Lower bounds from smaller clusters, for charges (−1, +1, −2, +2) of masses (10, 3, 2, 1) in a plane

Four point charges move in a continuous plane, with H = Σ pᵢ²/2mᵢ + Σᵢ<ⱼ qᵢqⱼ/rᵢⱼ and ħ = 1. Particles 1 to 4 have charges −1, +1, −2, +2 and masses 10, 3, 2, 1. E is the bottom of the spectrum, at zero total momentum. Labels such as 12 name groups of particles. Bound E by splitting H.

Bounds are rounded outwards (lower ones down, upper ones up). Gaps, and percentages of them, come from the printed numbers.

If H is split into pieces, E is at least the sum of their ground energies. An attraction −g/r with kinetic energy νk²/2, where the momentum k is conjugate to the separation, has the ground energy −2g²/ν. An isolated pair has ν = 1/mᵢ + 1/mⱼ:
attracting pairs | g | ν | energy alone
12 | 1 | 13/30 | −60/13
14 | 2 | 1.1 | −80/11
23 | 2 | 5/6 | −9.6
34 | 4 | 1.5 | −64/3

Drop the repulsions (13, 24) and divide each particle's kinetic energy equally among its attractions. Rounded down, the pairs get ν₁₂ = 0.2166; ν₁₄ = 0.55; ν₂₃ = 5/12; ν₃₄ = 0.75, so E ≥ −2[1/0.2166 + 4/0.55 + 4/(5/12) + 16/0.75] ≥ −85.646. Better, particle 1 gives 0.51 to 12 and 0.49 to 14; 2 gives 0.49 to 12 and 0.51 to 23; 3 gives 0.52 to 23 and 0.48 to 34; 4 gives 0.38 to 14 and 0.62 to 34. Then ν₁₂ = 0.2143; ν₁₄ = 0.429; ν₂₃ = 0.43; ν₃₄ = 0.86, and E ≥ −2[1/0.2143 + 4/0.429 + 4/0.43 + 16/0.86] ≥ −83.795.

At zero total momentum p₁ can be eliminated, and any combination Σcₙpₙ with cⱼ − cᵢ = 1 (and c₁ = 0) is conjugate to the separation of i and j. A semidefinite program picks
k₁₂ = p₂ + 0.46p₃ + 0.32p₄, ν₁₂ = 0.268
k₁₄ = 0.24p₂ + 0.45p₃ + p₄, ν₁₄ = 0.627
k₂₃ = −0.43p₂ + 0.57p₃ + 0.23p₄, ν₂₃ = 0.598
k₃₄ = −0.11p₂ − 0.42p₃ + 0.58p₄, ν₃₄ = 1.228
To three decimals, Σνk² is 0.43p₂² + 0.595p₃² + 1.099p₄² + 0.202p₂·p₃ + 0.198p₂·p₄ + 0.202p₃·p₄, and twice the kinetic energy is 0.433p₂² + 0.6p₃² + 1.1p₄² + 0.2p₂·p₃ + 0.2p₂·p₄ + 0.2p₃·p₄. Unrounded, the latter minus the former is positive semidefinite. So E ≥ −2[1/0.268 + 4/0.627 + 4/0.598 + 16/1.228] ≥ −59.659.

A triple can also keep part of a repulsion. Each takes a positive part of the kinetic form, which fixes its three ν (rounded here, with their shares of the isolated values; the rest of each is spent in triples that lack that pair). Its energy is at least inf (hφ)/φ for its Hamiltonian h and any φ > 0 (Barta). Here log φ is a polynomial of 255 terms in compactified distances, and Bernstein expansions verify the infimum. With optimized shares:
124: potential −0.3/r₁₂ − 0.22/r₁₄ + 0.24/r₂₄, with ν₁₂ = 0.11244 (26%), ν₁₄ = 0.08675 (7.9%), ν₂₄ = 0.03045 (2.3%). Its pair 12 alone would have −1.601, and the triple is above −1.7131.
123: potential −0.7/r₁₂ − 0.56/r₂₃ + 0.5/r₁₃, with ν₁₂ = 0.2811 (65%), ν₂₃ = 0.2642 (32%), ν₁₃ = 0.0380 (6.3%). Its pair 12 alone would have −3.486, and the triple is above −4.1703.
234: potential −1.44/r₂₃ − 2.04/r₃₄ + 1.76/r₂₄, with ν₂₃ = 0.5026 (60%), ν₃₄ = 0.7201 (48%), ν₂₄ = 0.2168 (16%). Its pair 34 alone would have −11.56, and the triple is above −11.8033.
134: potential −1.78/r₁₄ − 1.96/r₃₄ + 1.5/r₁₃, with ν₁₄ = 0.8645 (79%), ν₃₄ = 0.7726 (52%), ν₁₃ = 0.1160 (19%). Its pair 34 alone would have −9.945, and the triple is above −12.2491.
So E ≥ −1.7131 − 4.1703 − 11.8033 − 12.2491 ≥ −29.936.

From above, 200 correlated Gaussians give E ≤ −26.753, in ball arithmetic. Relative to that energy:
pieces | E ≥ | gap | seconds
pairs, equal shares | −85.646 | 220% | –
pairs, tuned shares | −83.795 | 213% | –
pairs, mixed momenta | −59.659 | 123% | 0.03
triples | −29.936 | 12% | 260
Thus −29.936 ≤ E ≤ −26.753, from the row for triples. Triples close 90% of the gap that pairs leave.

The rest is uncertified. The triples' own trial energies add up to −29.564, so up to about 12% of their gap comes from bounding them, and the rest from the splitting. With the repulsions dropped, the best triples would give about −56.6. In the Gaussian state the repulsion is 7.64 (13) and 7.66 (24), or 46% of the pairs' gap of 32.906. Each triple's mean in that state exceeds its bound. The last column is the loss, relative to |E|, of the best splitting without that triple and its copies.
triple | mean | excess, over all copies | loss without it
124 | −1.3752 | 0.3379 | under 0.5%
123 | −3.7302 | 0.4401 | 2.5%
234 | −10.5122 | 1.2911 | 23%
134 | −11.1354 | 1.1137 | 29%

The relaxations' optimal ⟨1/r⟩, beside the Gaussian state's:
pairs | coupling | pairs' optimum | triples' optimum | Gaussians
12 | −1 | 14.9 | 9.1 | 8.10
13 | +2 | dropped | 4.0 | 3.82
14 | −2 | 12.8 | 6.7 | 4.90
23 | −2 | 13.4 | 7.0 | 5.49
24 | +2 | dropped | 3.4 | 3.83
34 | −4 | 13.0 | 9.4 | 9.98